Error bounds on the spatial extent of 4-aminophenol

4-Aminophenol, C₆H₇NO, is the planar ring C(OH)–CH–CH–C(NH₂)–CH–CH, numbered 1 to 6 in that order, with O7 on C1 and N8 on C4. The ring atoms lie on a circle in the yz plane, with z pointing from its centre to C1 and numbers increasing from +z towards +y, and outside bonds are radial (120° angles within substituents, O–H turned towards the next ring atom). It has C1–C2 = 1.41, C2–C3 = 1.40, C3–C4 = 1.41, C4–C5 = 1.41, C5–C6 = 1.40, C6–C1 = 1.39, C1–O7 = 1.36, C4–N8 = 1.39, O–H = 0.97, C–H = 1.09 and N–H = 1.01 Å. Ĥ is the Coulomb Hamiltonian of 10 π electrons (48 more are frozen) in 8 orbitals: π₁² π₂² π₃² π₄² π₅² of Hartree–Fock (RHF) in cc-pVDZ, and the 3 virtual π combinations closest to the STO-3G space. Its rounded integrals define a finite-basis problem, not the continuum one. Energies are in mEh, with totals counted from E(RHF) = −360.609 Eh. The Fock levels are π₁ −573 (59% on O7), π₂ −513 (34% on N8), π₃ −416 (39% on N8), π₄ −335, π₅ −260, π₆ 239 (28% on C2), π₇ 272 (34% on C4) and π₈ 476 (19% on C4). Percentages are uncertified weights of orbitals on atoms and, below, of vectors in excitations i → a of the RHF determinant (only the largest are listed).

ψ is the lowest of 1176 ¹A′ states (in Cs), and A is the spatial extent, Σr² over the 10 active electrons, about the centre of nuclear charge (in a₀²). Operators are projected on these states. Atomic orbitals are the valence STO-3G functions, projected on the active orbitals and Löwdin-orthogonalized. Enclose ⟨A⟩ in ψ from the means E, a and standard deviations σ, Δ of Ĥ, A in trial states φ: configuration interaction truncated by excitation rank. A sharp floor under the second level may be used. Bounds are rounded outwards. Widths are taken from the printed bounds; other table entries, intermediate steps and diagnostics use unrounded values.

As an exception, ratios quoted in the text come from the printed numbers. Bounds on sin θ are rounded up, and the worst-case cos θ down.

The one-electron matrix of A has the rounded eigenvalues 9.6, 9.74, 9.84, 10.04, 10.6, 11.05, 29.52, 30.68. Filling the unrounded ones from either end with 5 pairs gives A₋ = 99.6 ≤ A ≤ A₊ = 183.8. Shell by shell, RHF gives 2×22.226 (π₁) + 2×19.867 (π₂) + 2×20.776 (π₃) + 2×11.043 (π₄) + 2×15.935 (π₅) ≈ 179.69. The determinant's Δ² = 2×3.60² (π₃ → π₇) + 2×2.86² (π₁ → π₇) + 2×2.18² (π₂ → π₈) + 2×1.49² (π₂ → π₇) + 2×1.38² (π₅ → π₈) + 2×1.23² (π₁ → π₈) + … ≈ 8.15², and its σ² = 228² is 15% π₄ π₅ → π₆ π₇, 12% π₄² → π₆² and 8.0% π₅² → π₇². The second ¹A′ level (54% π₅ → π₆), rounded down, is β = 166. A verified Cholesky factorization of Ĥ − β plus a rank-one term proves that only ψ lies below it (this step needs the whole matrix, and is not timed below).

Write ψ = φ cos θ + χ sin θ, with χ ⊥ φ. Any admixture of levels above β adds to the spread of φ's energy, so (Temple, Eckart) tan θ ≤ σ/(β − E), which for CISD is 72.75/(166 + 62.1): at worst, sin θ = 0.3039 and cos θ = 0.9527. If B ⪰ 0 has mean b in φ, Cauchy–Schwarz gives ⟨B⟩ ≥ ⟨ψ|B|φ⟩²/b ≥ (b cos θ − Δ sin θ)²/b for a positive bracket (Weinhold). Here a = 179.54 and Δ = 8.055. For B = A − 99.6 the bracket is 79.94×0.9527 − 8.055×0.3039 = 73.71, so ⟨A⟩ ≥ 99.6 + 73.71²/79.94 ≈ 167.5. For B = 183.8 − A the bracket is 4.26×0.9527 − 8.055×0.3039 = 1.61, so ⟨A⟩ ≤ 183.8 − 1.61²/4.26 ≈ 183.2.

The same steps for each trial state, with the milliseconds taken to find it, give:
φ | dimension | ms | E | σ | a | Δ | sin θ ≤ | lower | upper
RHF | 1 | <0.1 | 0.0 | 228 | 179.69 | 8.15 | 0.809 | 120.0 | A₊
CISD | 136 | 2 | −62.1 | 72.7 | 179.54 | 8.05 | 0.304 | 167.5 | 183.2
CISDT | 466 | 12 | −63.0 | 65.8 | 179.54 | 8.04 | 0.277 | 169.2 | 183.0
CISDTQ | 901 | 74 | −65.9 | 8.75 | 179.53 | 8.02 | 0.0378 | 178.8 | 180.2
CISDTQ5 | 1126 | 140 | −65.9 | 8.26 | 179.53 | 8.02 | 0.0356 | 178.8 | 180.1

Every interval contains the RHF value, 179.69, so the direction of the correlation shift is not decided. The width at CISDTQ5 is 8.2 times 0.159, the distance from RHF's 179.693 to the uncertified true 179.534.

Diagonalization (uncertified) gives E₀ = −65.91 and ⟨A⟩ = 179.534, and locates the slack. For some of the trial states, the table compares the bound on sin θ that an exact E₀ would allow with the true value, and then shows what the error χ is made of and how much it changes ⟨A⟩:
φ | E − E₀ | Eckart's √((E − E₀)/(β − E₀)) | true sin θ | χ | unsigned cosine of χ and (A − a)φ | linear term, sin 2θ ⟨χ, Aφ⟩ | ⟨A⟩ − a
CISD | 3.8 | 0.13 | 0.057 | 63% quadruples | 0.0041 | 0.0037 | −0.0036
CISDT | 2.9 | 0.12 | 0.047 | 90% quadruples | 0.0067 | −0.0051 | −0.010
CISDTQ | 0.031 | 0.012 | 0.0036 | 84% 6-fold excitations | 0.0086 | 0.00049 | 0.00043
CISDTQ5 | 0.027 | 0.011 | 0.0033 | 98% 6-fold excitations | 0.0014 | −7.5×10⁻⁵ | −0.00011

At CISDT, the bound on sin θ is 5.9 times the truth: it allows for an error only 232 above E₀, while the root-mean-square excitation is 1390. For CISDT, (A − a)φ is 91% singles and χ mainly quadruples, and taking the two as parallel overstates the linear term 150-fold.

With CISDTQ5's sin θ ≤ 0.0356, other observables are bounded too:
observable | range | RHF | a | Δ | lower | upper
C1–C2 spin correlation, the scalar product of the π spins on the two atoms | [−0.75, 0.25] | −0.149 | −0.216 | 0.380 | −0.244 | −0.189
dipole moment μ_z, Σqz over all charges q, about the centre of nuclear charge (in D) | [−48, 45.9] | −1.5 | −1.5 | 6.40 | −2.0 | −0.9